A static Holstein distortion of the Hubbard model on a chain with four-rings, hexagons and five sites per cell at n = 1

Spin-½ electrons move on an infinite one-dimensional lattice with sites A, B, C, D and E in each cell. Each cell's bonds, with the far end's cell offset in brackets, are of three types:
  α: A–B, C–E, C–B(1), E–A(1)
  β: A–C
  γ: A–D, D–C(1)
Coordination numbers are 4 for A and C, and 2 for B, D and E.

  H = −Σ_bonds t T_ij + Σ_sites (U/2) q_i²,

with T_ij = Σ_σ (c†_iσ c_jσ + h.c.) and q_i = n_i − 1. Here t = 1 and U = 4. There is n = 1 electron per site, and e is the ground-state energy per site. A static distortion adds u n_i to H on B, and subtracts it on E, at an elastic cost Ku² per site, with |u| ≤ 4. For which K does the minimum of Φ = e(u) + Ku² provably lie at u ≠ 0, and where?

Bounds on e, Φ and |u| are rounded outwards (lower ones down, upper ones up), and the limits on K down. Gaps come from the printed numbers.

Lower bounds come from Anderson's argument. In a symmetry-averaged state equivalent terms have equal means, so one cell of H − μ Σ q_i has the same mean as any cluster operator h with the same total coefficient for each type of term. That mean is at least the lowest level of h over all particle numbers, or the sum of these if several clusters share h. The equivalent sites are A ~ C and B ~ E. At u ≠ 0 only the symmetries that keep the distortion count, so some types split. The coefficients are optimized on the sites A0 C0 D0 E0 (I) and C0 E0 A1 B1 (II), and then on D0 A1 C1 E1 A2 B2 C2 D2, in 4 s a point. Sites are named by position, so B1 is site B of cell 1. Upper bounds are from matrix-product states of bond dimension up to 56. The gap between the two is given relative to the energy 0.669 that the undistorted trial state gains over uncorrelated sites, filled at random so as to minimize just the on-site terms. At u = 0 these have energy 0.

At u = 0, with sites numbered from 1 as listed, the coefficients on four sites round to
  h on I = −T_12 − 2 T_13 + 4.06 q_1² − 0.06 q_2² + 2 q_3².
  h on II = −4(T_12 + T_14 + T_23 + T_34)/4 + 4(q_2² + q_4²)/2.
With 0, 1, 2, … electrons the lowest levels are about 6.00, 0.59, −2.332, −2.332, −2.332, −2.332, −2.332, 0.59, 6.00 on I; 4.00, 0.76, −2.00, −2.828, −2.828, −2.828, −2.00, 0.76, 4.00 on II. The proved minima give e ≥ [−2.3318 − 2.8285]/5 ≥ −1.033.

At u = 2, the coefficients on four sites, at μ = 0, round to
  h on I = −T_12 − 2 T_13 + 2.7 q_1² − 0.08 q_2² + 2 q_3².
  h on II = −2(T_14 + T_34)/2 − 2(T_12 + T_23)/2 + 1.38(q_1² + q_3²)/2 + 2 q_4² + 2 q_2² + 2 q_4 − 2 q_2.
The levels are about 4.62, 0.11, −2.698, −2.698, −2.698, −2.698, −2.698, 0.11, 4.62 on I; 5.38, 0.80, −1.98, −2.66, −3.005, −2.66, −1.98, 0.80, 5.38 on II. The proved minima give e ≥ [−2.6982 − 3.0048]/5 ≥ −1.141.

The table's other lower bounds, including all those on 8 sites, come from separate certificates that are not shown. Unless stated otherwise, what follows uses the better lower bound in each row.
u | lower bound, 4 sites | lower bound, 8 sites | upper bound | gap
0 | −1.033 | −0.750 | −0.669 | 12%
0.25 | −1.034 | −0.751 | – | –
0.5 | −1.040 | −0.754 | −0.673 | 12%
1 | −1.061 | −0.767 | −0.687 | 12%
1.5 | −1.094 | −0.791 | −0.711 | 12%
2 | −1.141 | −0.859 | −0.764 | 14%
2.5 | −1.224 | −0.985 | −0.872 | 17%
3 | −1.330 | −1.134 | −1.012 | 18%
4 | −1.593 | −1.468 | – | –

The lattice distorts if some trial state has Φ below the lower bound at u = 0:
  u = 0.5: −0.673 is too high
  u = 1: −0.687 is too high
  u = 1.5: −0.711 is too high
  u = 2: (−0.750 + 0.764)/2² proves it for K < 0.003
  u = 2.5: (−0.750 + 0.872)/2.5² proves it for K < 0.019
  u = 3: (−0.750 + 1.012)/3² proves it for K < 0.029
So u ≠ 0 for every K < 0.029. The bound from four sites would prove nothing. If the trial energy at u = 0 were exact, the limit would be 0.038.

A symmetry reverses u, and e is concave in u since H is linear in it. So between grid points e lies above the chords of the lower bounds. At K = 0.023 the best trial state has Φ ≤ −1.012 + 0.023 × 3² ≤ −0.805.
range of u | slope of the chord | Φ is at least | verdict
0 to 0.25 | −0.004 | −0.751 | excluded
0.25 to 0.5 | −0.012 | −0.750 | excluded
0.5 to 1 | −0.026 | −0.749 | excluded
1 to 1.5 | −0.048 | −0.745 | excluded
1.5 to 2 | −0.136 | −0.767 | excluded
2 to 2.5 | −0.252 | −0.842 | possible
2.5 to 3 | −0.298 | −0.927 | possible
3 to 4 | −0.334 | −1.100 | possible
Solving for the crossings, and rounding outwards, leaves 2.24 ≤ |u| ≤ 4.

At K = 0.016, u = 3 gives Φ ≤ −0.868, which leaves 2.4 ≤ |u| ≤ 4. At K = 0.05, u = 0 gives Φ ≤ −0.669, which leaves |u| ≤ 1.82 or 2.25 ≤ |u| ≤ 3.99. At K = 0.1, u = 0 gives Φ ≤ −0.669, which leaves |u| ≤ 0.99.